Zero-point isotope shift between ²⁸Si³⁵Cl and ²⁸Si³⁷Cl

The ²Π state of ²⁸Si³⁵Cl, not rotating and with electron spin ignored, is modelled in cm⁻¹ on the whole line by

H = −2.44042 d²/dx² + V, V = 29490y² + 100y³ + 3300y⁴ − 600y⁵, y = 1 − e⁻ˣ < 1.

Here x = 1.5(r − 2.073) for a bond length r in Å, and the reduced mass 15.5423 u gives the kinetic coefficient K = 2.44042. V was fitted to CCSD(T)/def2-TZVPP energies from 1.85 to 2.45 Å (rms error 4 cm⁻¹ about its unrounded minimum) and made to keep a single well outside that range; the rounded numbers define H.

For ²⁸Si³⁷Cl (reduced mass 15.9247 u) V is the same and K = 2.38181. With E(K) the lowest eigenvalue, bound Δ = E(2.44042) − E(2.38181), and the rms spread of r in ²⁸Si³⁵Cl. All claims are about this model, not about experiment.

Bounds, including derived ones and any figure marked "at least", are rounded outwards (lower ones down, upper ones up). Percentages of Δ come from the printed bounds, and ⟨V⟩ is the printed upper bound less the kinetic energy.

Sturm's theorem gives V ≥ 29520(y + 8×10⁻⁶)² − 0.08, a Morse curve, so at each K used below

E(K) ≥ 1.000008√(29520K) − K/4 − 0.08.

This is 267.716 for ²⁸Si³⁵Cl and 264.488 for ²⁸Si³⁷Cl. The state exp(−px − be⁻ˣ) has kinetic energy Kp/2. For ²⁸Si³⁵Cl, p = 109.5 and b = 110 give 133.612995 and ⟨V⟩ ≈ 134.251727, so E ≤ 267.864722, with energy variance 0.2255. For ²⁸Si³⁷Cl, p = 110.9 and b = 111.4 give 132.071365 and ⟨V⟩ ≈ 132.561986, so E ≤ 264.633351, with energy variance 0.1300. From V ≥ 29600y² − 2, the next levels are at least 798.8 and 789.2. Temple's inequality subtracts 0.2255/530.94 and 0.1300/524.57, leaving the lower bounds 267.864296 and 264.633102.

Subtracting gives 3.08 ≤ Δ ≤ 3.38 with the Morse bound. But H is linear in K, so E(K) is concave, and the slope Δ/0.05861 lies between those of chords reaching a distance h further out on either side, to fictitious masses. Errors in E are then multiplied by 0.05861/h, while curvature costs more as h grows. With h = 0.1, the Morse formula gives E(2.54042) ≥ 273.135 and E(2.28181) ≥ 258.887, so

(273.135 − 267.864722)/0.1 ≤ Δ/0.05861 ≤ (264.633351 − 258.887)/0.1, or 3.08 ≤ Δ ≤ 3.37.

The table repeats this with three grades of bound on E, each also calculated at the fictitious masses. The last multiplies the trial state by a sextic in y (4 ms per mass), which gives [267.8645633, 267.8645634] and [264.6332790, 264.6332791] for the two real ones.

Δ from | Morse | Temple | Temple, 7 functions
subtraction | [3.08, 3.38] | [3.23094, 3.23162] | [3.2312842, 3.2312844]
h = 1 | [2.92, 3.70] | [2.93, 3.70] | [2.93, 3.70]
h = 0.4 | [3.06, 3.42] | [3.08, 3.41] | [3.08, 3.41]
h = 0.1 | [3.08, 3.37] | [3.17, 3.29] | [3.17, 3.29]
h = 0.02 | [2.76, 3.68] | [3.204, 3.259] | [3.205, 3.258]
h = 0.005 | [1.4, 5.0] | [3.206, 3.256] | [3.210, 3.253]

With the Morse bound, chords at h = 0.1 narrow the width from 9.3% of Δ to 9.0%. With Temple's, subtraction (0.021% of Δ) beats the best chords (1.5%, at h = 0.005). With 7 functions, subtraction (6.2×10⁻⁶% of Δ) beats the best chords (1.3%, at h = 0.005). The table's best ends give 3.2312842 ≤ Δ ≤ 3.2312844 cm⁻¹. The harmonic rule √29490·(√2.44042 − √2.38181) = 3.24099 is too high by at least 0.0097; less the Morse term 0.05861/4 it is 3.22634, too low by at least 0.0049.

The slope dE/dK is ⟨−d²/dx²⟩. Chords to K = 2.44042 ± 0.002, with 11 functions, put it between 54.786 and 54.81, so Heisenberg's inequality gives Var x ≥ 1/(4·54.81). In the other direction, the sum rule Σₙ(Eₙ − E₀)|x₀ₙ|² = 2.44042 gives Var x ≤ 2.44042/(E₁ − E₀). From V ≥ 29600y² − 2, E₂ ≥ 1326, and Lehmann's method with 10 functions proves E₁ − E₀ ≥ 532.489. Dividing by the scale 1.5 Å⁻¹, the rms spread of r in ²⁸Si³⁵Cl lies in [4.502, 4.514] pm. A grid solution has 4.508 pm, with 0.45% of the sum rule beyond n = 1 (both uncertified). The harmonic value 4.49615 pm is too low by at least 0.0058 pm.

Gaps and ratios use the printed bounds unless stated. Intermediate decimals and uncertified values are each rounded from full precision.